One electron in H₆⁵⁺, with neighbouring nuclei 0.5 bohr apart

Nuclei of charges 1, 1, 1, 1, 1 and 1 are fixed at the corners ±x, ±y and ±z of a regular octahedron of edge 0.5 bohr. In atomic units and in the continuum, an electron has h = −∇²/2 − Σ Zₖ/rₖ. Bound its lowest level E.

Final and intermediate bounds are rounded outwards (lower ones down, upper ones up), with their coefficients and those of P rounded in the safe direction and distances between nuclei down. Gaps come from the printed bounds.

1. The united atom. With kinetic shares 1/6, 1/6, 1/6, 1/6, 1/6, 1/6, h is an average of atoms of charge 6, so E ≥ −6²/2 = −18.

2. One function on each nucleus. With K = (κ² − ∇²)/2, each 1/rₖ is K/κ on e^(−κrₖ) and at most K/(2κ) on its K-orthogonal complement (Coulomb Sturmians). In K's inner product their normalized overlap is S = (1 + κd)e^(−κd) at distance d. So h's nth level is at least −κ²/2 if Σ Zₖ + λₙ ≤ 2κ, where λₙ is the nth largest eigenvalue of SₖₗZₗ.
At κ = 4.33, S is at most 0.3632 (d = 0.5) and 0.1902 (d = 0.5√2), and λ₁ is at most the largest row sum:
nuclei 1, 2, 3, 4, 5 and 6: 1 + 4·0.3632 + 0.1902 = 2.643
As 6 + 2.643 ≤ 2·4.33, E ≥ −4.33²/2 ≥ −9.375.

3. Sharing between pairs of nuclei. Take a charge 1 from each end of 1–2, 3–4, 5–6, and share the kinetic energy in proportion to charge. That makes h an average of diatomics h′ with charges 3 and 3. Rounding a length down only lowers the lowest level of h′ (Lieb and Simon). Let R be a diatomic's length, and r₁ and r₂ the distances to its ends. Put ξ = (r₁ + r₂)/R, η = (r₂ − r₁)/R, x = η² and ψ = (ξ + c)^σ·e^(−pξ)P(x), with σ = 6R/(2p) − 1. Then h′ψ/ψ + 2p²/R² = (GP/P − f)/(2r₁r₂), where y = 1/(ξ + c),
f = σ[2pc + σ + 1 − 2(p(c² − 1) + cσ)y + (σ − 1)(c² − 1)y²] and GP = (1 − x)(p²P − 2P′ − 4xP″) + 4xP′.
By Barta's inequality, P > 0 and GP ≥ P·max f prove that h′ is at least −2p²/R². P comes from the power series, and a polynomial is nonnegative on [0, 1] if its coefficients' running sums are.
R = 0.707, p = 1.56: σ = 4.242/3.12 − 1 ≈ 0.35962, and c = 0.9 gives f ≤ 1.499 − 0.019y + 0.044y² ≤ 1.502 for 0 < y ≤ 1/1.9. P = 1 + 0.46x + 0.06x² has GP − 1.502P = 0.0116 + 0.034936x + 0.13644x² − 0.146016x³, with running sums 0.0116, 0.046536, 0.182976, 0.03696. So h′ ≥ −2·1.56²/0.707² ≥ −9.738.
Hence E ≥ −9.738.

4. A trial state. Put (3 + 3s + s²)e^(−s) at the centre of charge, with s = 5.3r. Its kinetic energy is (3/22)·5.3², and its potential is 5.3·v(s), with v = 1/s − (1/s + 148/99 + 98s/99 + 4s²/11 + 2s³/27 + 2s⁴/297)e^(−2s).
Charge 6 at distance 0.5√(1/2): s ≤ 1.8739 and v ≥ 0.39857.
So E ≤ (3/22)·5.3² − 5.3·(6·0.39857) ≤ −8.844.

Result: −9.375 ≤ E ≤ −8.844. Relative to the trial state's total binding, 8.844, the gaps are 104% (united atom), 6.0% (Sturmians) and 10.1% (pairs of nuclei). A Gaussian basis gives −8.901 (uncertified), 0.474 above the lower bound and 0.057 below the upper. The nuclei repel by 12/0.5 + 3/(0.5√2) ≥ 28.242, so the total is at least 18.867, above the −1/2 of separated nuclei.

Second case. Nuclei of charges 1, 1, 1, 1, 1 and 1 are fixed at the corners ±x, ±y and ±z of a regular octahedron of edge 0.8 bohr.

1. The united atom. As in the last case.

2. One function on each nucleus.
At κ = 3.90, S is at most 0.1820 (d = 0.8) and 0.0657 (d = 0.8√2), and λ₁ is at most the largest row sum:
nuclei 1, 2, 3, 4, 5 and 6: 1 + 4·0.1820 + 0.0657 ≤ 1.794
As 6 + 1.794 ≤ 2·3.90, E ≥ −3.90²/2 = −7.605.

3. Sharing between pairs of nuclei. Take a charge 1 from each end of 1–2, 3–4, 5–6, and share the kinetic energy in proportion to charge. That makes h an average of diatomics h′ with charges 3 and 3. Rounding a length down only lowers the lowest level of h′ (Lieb and Simon).
R = 1.13, p = 2.23: σ = 6.78/4.46 − 1 ≈ 0.52018, and c = 0.9 gives f ≤ 2.879 − 0.046y + 0.048y² ≤ 2.879 for 0 < y ≤ 1/1.9. P = 1 + 1.046x + 0.291x² + 0.041x³ has GP − 2.879P = 0.0019 + 0.0013194x − 0.0023285x² + 0.360736x³ − 0.2038889x⁴, with running sums 0.0019, 0.0032194, 0.0008909, 0.3616269, 0.157738. So h′ ≥ −2·2.23²/1.13² ≥ −7.790.
Hence E ≥ −7.790 = −7.79.

4. A trial state. Put (3 + 3s + s²)e^(−s) at the centre of charge, with s = 4r. Its kinetic energy is (3/22)·4², and its potential is 4·v(s), with v = 1/s − (1/s + 148/99 + 98s/99 + 4s²/11 + 2s³/27 + 2s⁴/297)e^(−2s).
Charge 6 at distance 0.8√(1/2): s ≤ 2.2628 and v ≥ 0.36533.
So E ≤ (3/22)·4² − 4·(6·0.36533) ≤ −6.586.

Result: −7.605 ≤ E ≤ −6.586. Relative to the trial state's total binding, 6.586, the gaps are 173% (united atom), 15.5% (Sturmians) and 18.3% (pairs of nuclei). A Gaussian basis gives −6.669 (uncertified). The nuclei repel by 12/0.8 + 3/(0.8√2) ≥ 17.651, so the total is at least 10.046, above the −1/2 of separated nuclei.

Third case. Nuclei of charges 1, 1, 1, 1, 1 and 1 are fixed at the corners ±x, ±y and ±z of a regular octahedron of edge 1.2 bohr.

1. The united atom. As in the last case.

2. One function on each nucleus.
At κ = 3.65, S is at most 0.0674 (d = 1.2) and 0.0147 (d = 1.2√2), and λ₁ is at most the largest row sum:
nuclei 1, 2, 3, 4, 5 and 6: 1 + 4·0.0674 + 0.0147 ≤ 1.285
As 6 + 1.285 ≤ 2·3.65, E ≥ −3.65²/2 ≥ −6.662.

3. Sharing between pairs of nuclei. Take a charge 1 from each end of 1–2, 3–4, 5–6, and share the kinetic energy in proportion to charge. That makes h an average of diatomics h′ with charges 3 and 3. Rounding a length down only lowers the lowest level of h′ (Lieb and Simon).
R = 1.69, p = 3.06: σ = 10.14/6.12 − 1 ≈ 0.65686, and c = 0.9 gives f ≤ 4.707 − 0.012y + 0.043y² ≤ 4.713 for 0 < y ≤ 1/1.9. P = 1 + 2.32x + 1.27x² + 0.32x³ has GP − 4.713P = 0.0106 + 0.105792x − 0.01729x² + 3.03642x³ − 2.996352x⁴, with running sums 0.0106, 0.116392, 0.099102, 3.135522, 0.13917. So h′ ≥ −2·3.06²/1.69² ≥ −6.557.
Hence E ≥ −6.557.

4. A trial state. Put (3 + 3s + s²)e^(−s) at the centre of charge, with s = 3r. Its kinetic energy is (3/22)·3², and its potential is 3·v(s), with v = 1/s − (1/s + 148/99 + 98s/99 + 4s²/11 + 2s³/27 + 2s⁴/297)e^(−2s).
Charge 6 at distance 1.2√(1/2): s ≤ 2.5456 and v ≥ 0.34197.
So E ≤ (3/22)·3² − 3·(6·0.34197) ≤ −4.928.

Result: −6.557 ≤ E ≤ −4.928. Relative to the trial state's total binding, 4.928, the gaps are 265% (united atom), 35.2% (Sturmians) and 33.1% (pairs of nuclei). A Gaussian basis gives −5.020 (uncertified). The nuclei repel by 12/1.2 + 3/(1.2√2) ≥ 11.767, so the total is at least 5.21, above the −1/2 of separated nuclei.